Lower bounds from smaller clusters, for charges (−1, −3, +2, +2) of masses (5, 5, 1, 1)

Four point charges move in continuous three-dimensional space, with H = Σ pᵢ²/2mᵢ + Σᵢ<ⱼ qᵢqⱼ/rᵢⱼ and ħ = 1. Particles 1 to 4 have charges −1, −3, +2, +2 and masses 5, 5, 1, 1. E is the bottom of the spectrum, at zero total momentum, with identical particles symmetric in space. Labels such as 13 name groups of particles. Bound E by splitting H.

Bounds are rounded outwards (lower ones down, upper ones up). Gaps, and percentages of them, come from the printed numbers.

If H is split into pieces, E is at least the sum of their ground energies. An attraction −g/r with kinetic energy νk²/2, where the momentum k is conjugate to the separation, has the ground energy −g²/(2ν). An isolated pair has ν = 1/mᵢ + 1/mⱼ:
attracting pairs | g | ν | energy alone
13, 14 | 2 | 1.2 | −5/3
23, 24 | 6 | 1.2 | −15

Drop the repulsions (12, 34) and divide each particle's kinetic energy equally among its attractions. Rounded down, the pairs get ν₁₃ = ν₁₄ = ν₂₃ = ν₂₄ = 0.6, so E ≥ −½[2 × 4/0.6 + 2 × 36/0.6] ≥ −66.667. Better, particle 1 gives 0.5 to 13 and 0.5 to 14; 2 gives 0.5 to 23 and 0.5 to 24; 3 gives 0.2 to 13 and 0.8 to 23; 4 gives 0.2 to 14 and 0.8 to 24. Then ν₁₃ = ν₁₄ = 0.3; ν₂₃ = ν₂₄ = 0.9, and E ≥ −½[2 × 4/0.3 + 2 × 36/0.9] ≥ −53.334.

At zero total momentum p₁ can be eliminated, and any combination Σcₙpₙ with cⱼ − cᵢ = 1 (and c₁ = 0) is conjugate to the separation of i and j. A semidefinite program picks
k₁₃ = 0.54p₂ + p₃ + 0.457p₄, ν₁₃ = 0.462
k₁₄ = 0.54p₂ + 0.457p₃ + p₄, ν₁₄ = 0.462
k₂₃ = −0.245p₂ + 0.755p₃ − 0.136p₄, ν₂₃ = 1.083
k₂₄ = −0.245p₂ − 0.136p₃ + 0.755p₄, ν₂₄ = 1.083
To three decimals, Σνk² is 0.399p₂² + 1.196p₃² + 1.196p₄² + 0.398p₂·p₃ + 0.398p₂·p₄ + 0.4p₃·p₄, and twice the kinetic energy is 0.4p₂² + 1.2p₃² + 1.2p₄² + 0.4p₂·p₃ + 0.4p₂·p₄ + 0.4p₃·p₄. Unrounded, the latter minus the former is positive semidefinite. So E ≥ −½[2 × 4/0.462 + 2 × 36/1.083] ≥ −41.900.

A triple can also keep part of a repulsion. Each takes a positive part of the kinetic form, which fixes its three ν (rounded here, with their shares of the isolated values; the rest of each is spent in triples that lack that pair). Its energy is at least inf (hφ)/φ for its Hamiltonian h and any φ > 0 (Barta). Here log φ is a polynomial of 255 terms in compactified distances, and Bernstein expansions verify the infimum. With optimized shares:
234: potential −4.5/r₂₃ − 4.5/r₂₄ + 4/r₃₄, with ν₂₃ = 0.8255 (69%), ν₂₄ = 0.8255 (69%), ν₃₄ = 1.1648 (58%). Its pair 23 alone would have −12.27, and the triple is above −13.7665.
123 (and likewise 124): potential −2/r₁₃ − 1.5/r₂₃ + 1.5/r₁₂, with ν₁₃ = 0.7168 (60%), ν₂₃ = 0.3725 (31%), ν₁₂ = 0.1161 (29%). Its pair 23 alone would have −3.020, and the triple is above −3.7263.
No attraction goes to 134. So E ≥ −13.7665 − 2 × 3.7263 ≥ −21.220.

From above, 200 correlated Gaussians give E ≤ −20.324, in ball arithmetic. Relative to that energy:
pieces | E ≥ | gap | seconds
pairs, equal shares | −66.667 | 228% | –
pairs, tuned shares | −53.334 | 162% | –
pairs, mixed momenta | −41.900 | 106% | 0.02
triples | −21.220 | 4.4% | 38
Thus −21.220 ≤ E ≤ −20.324, from the row for triples. Triples close 96% of the gap that pairs leave.

The rest is uncertified. The triples' own trial energies add up to −21.128, so up to about 10% of their gap comes from bounding them, and the rest from the splitting. With the repulsions dropped, the best triples would give about −40.7. In the Gaussian state the repulsion is 4.20 (12) and 8.64 (34), or 60% of the pairs' gap of 21.576. Each triple's mean in that state exceeds its bound. The last column is the loss, relative to |E|, of the best splitting without that triple and its copies.
triple | mean | excess, over all copies | loss without it
234 | −13.4504 | 0.3161 | 47%
123 (×2) | −3.4368 | 0.5790 | 39%

The relaxations' optimal ⟨1/r⟩, beside the Gaussian state's:
pairs | coupling | pairs' optimum | triples' optimum | Gaussians
12 | +3 | dropped | 1.6 | 1.40
13, 14 | −2 | 4.33 | 2.0 | 1.48
23, 24 | −6 | 5.54 | 3.9 | 3.96
34 | +4 | dropped | 1.9 | 2.16